Zero-point isotope shift between ⁹Be³⁵Cl⁻ and ⁹Be³⁷Cl⁻

The ¹Σ⁺ state of ⁹Be³⁵Cl⁻, not rotating, is modelled in cm⁻¹ on the whole line by

H = −8.49294 d²/dx² + V, V = 8420y² + 300y³ + 100y⁴ − 200y⁵, y = 1 − e⁻ˣ < 1.

Here x = 1.9(r − 1.97) for a bond length r in Å, and the reduced mass 7.16549 u gives the kinetic coefficient K = 8.49294. V was fitted to CCSD(T)/def2-TZVPPD energies from 1.70 to 2.47 Å (rms error 5 cm⁻¹ about its unrounded minimum) and made to keep a single well outside that range; the rounded numbers define H.

For ⁹Be³⁷Cl⁻ (reduced mass 7.2457 u) V is the same and K = 8.39892. With E(K) the lowest eigenvalue, bound Δ = E(8.49294) − E(8.39892), and the rms spread of r in ⁹Be³⁵Cl⁻. All claims are about this model, not about experiment.

Bounds, including derived ones and any figure marked "at least", are rounded outwards (lower ones down, upper ones up). Percentages of Δ come from the printed bounds, and ⟨V⟩ is the printed upper bound less the kinetic energy.

Sturm's theorem gives V ≥ 8334(y + 0.00052)² − 0.2, a Morse curve, so at each K used below

E(K) ≥ 1.00052√(8334K) − K/4 − 0.2.

This is 263.86 for ⁹Be³⁵Cl⁻ and 262.40 for ⁹Be³⁷Cl⁻. The state exp(−px − be⁻ˣ) has kinetic energy Kp/2. For ⁹Be³⁵Cl⁻, p = 31.02 and b = 31.5 give 131.72550 and ⟨V⟩ ≈ 133.71512, so E ≤ 265.44062, with energy variance 1.719. For ⁹Be³⁷Cl⁻, p = 31.22 and b = 31.7 give 131.10714 and ⟨V⟩ ≈ 132.87107, so E ≤ 263.97821, with energy variance 1.892. From V ≥ 8300y², the next levels are at least 777.3 and 773.1. Temple's inequality subtracts 1.719/511.86 and 1.892/509.12, leaving the lower bounds 265.43725 and 263.97448.

Subtracting gives −0.2 ≤ Δ ≤ 3.1 with the Morse bound, which does not even fix the sign. But H is linear in K, so E(K) is concave, and the slope Δ/0.09402 lies between those of chords reaching a distance h further out on either side, to fictitious masses. Errors in E are then multiplied by 0.09402/h, while curvature costs more as h grows. With h = 1, the Morse formula gives E(9.49294) ≥ 278.84 and E(7.39892) ≥ 246.39, so

(278.84 − 265.44062)/1 ≤ Δ/0.09402 ≤ (263.97821 − 246.39)/1, or 1.25 ≤ Δ ≤ 1.66.

The table repeats this with three grades of bound on E, each also calculated at the fictitious masses. The last multiplies the trial state by a sextic in y (5 ms per mass), which gives [265.4394185, 265.4394186] and [263.9769532, 263.9769533] for the two real ones.

Δ from | Morse | Temple | Temple, 7 functions
subtraction | [−0.2, 3.1] | [1.4590, 1.4662] | [1.4624652, 1.4624654]
h = 4 | [1.27, 1.74] | [1.31, 1.71] | [1.31, 1.71]
h = 1 | [1.25, 1.66] | [1.416, 1.515] | [1.417, 1.514]
h = 0.3 | [0.9, 2.0] | [1.444, 1.482] | [1.445, 1.481]
h = 0.08 | [−0.5, 3.4] | [1.449, 1.475] | [1.454, 1.471]
h = 0.02 | [−7, 9] | [1.438, 1.484] | [1.457, 1.468]

With the Morse bound, chords at h = 1 narrow the width from 226% of Δ to 28%. With Temple's, subtraction (0.49% of Δ) beats the best chords (1.8%, at h = 0.08). With 7 functions, subtraction (1.4×10⁻⁵% of Δ) beats the best chords (0.75%, at h = 0.02). The table's best ends give 1.4624652 ≤ Δ ≤ 1.4624654 cm⁻¹. The harmonic rule √8420·(√8.49294 − √8.39892) = 1.48431 is too high by at least 0.021; less the Morse term 0.09402/4 it is 1.46081, too low by at least 0.0016.

The slope dE/dK is ⟨−d²/dx²⟩. Chords to K = 8.49294 ± 0.008, with 11 functions, put it between 15.5073 and 15.5148, so Heisenberg's inequality gives Var x ≥ 1/(4·15.5148). In the other direction, the sum rule Σₙ(Eₙ − E₀)|x₀ₙ|² = 8.49294 gives Var x ≤ 8.49294/(E₁ − E₀). From V ≥ 8390(y + 0.003)² − 7, E₂ ≥ 1278, and Lehmann's method with 10 functions proves E₁ − E₀ ≥ 518.96. Dividing by the scale 1.9 Å⁻¹, the rms spread of r in ⁹Be³⁵Cl⁻ lies in [6.681, 6.733] pm. A grid solution has 6.707 pm, with 1.5% of the sum rule beyond n = 1 (both uncertified). The harmonic value 6.6324 pm is too low by at least 0.048 pm.

Gaps and ratios use the printed bounds unless stated. Intermediate decimals and uncertified values are each rounded from full precision, but the Morse term is subtracted from the harmonic rule as printed.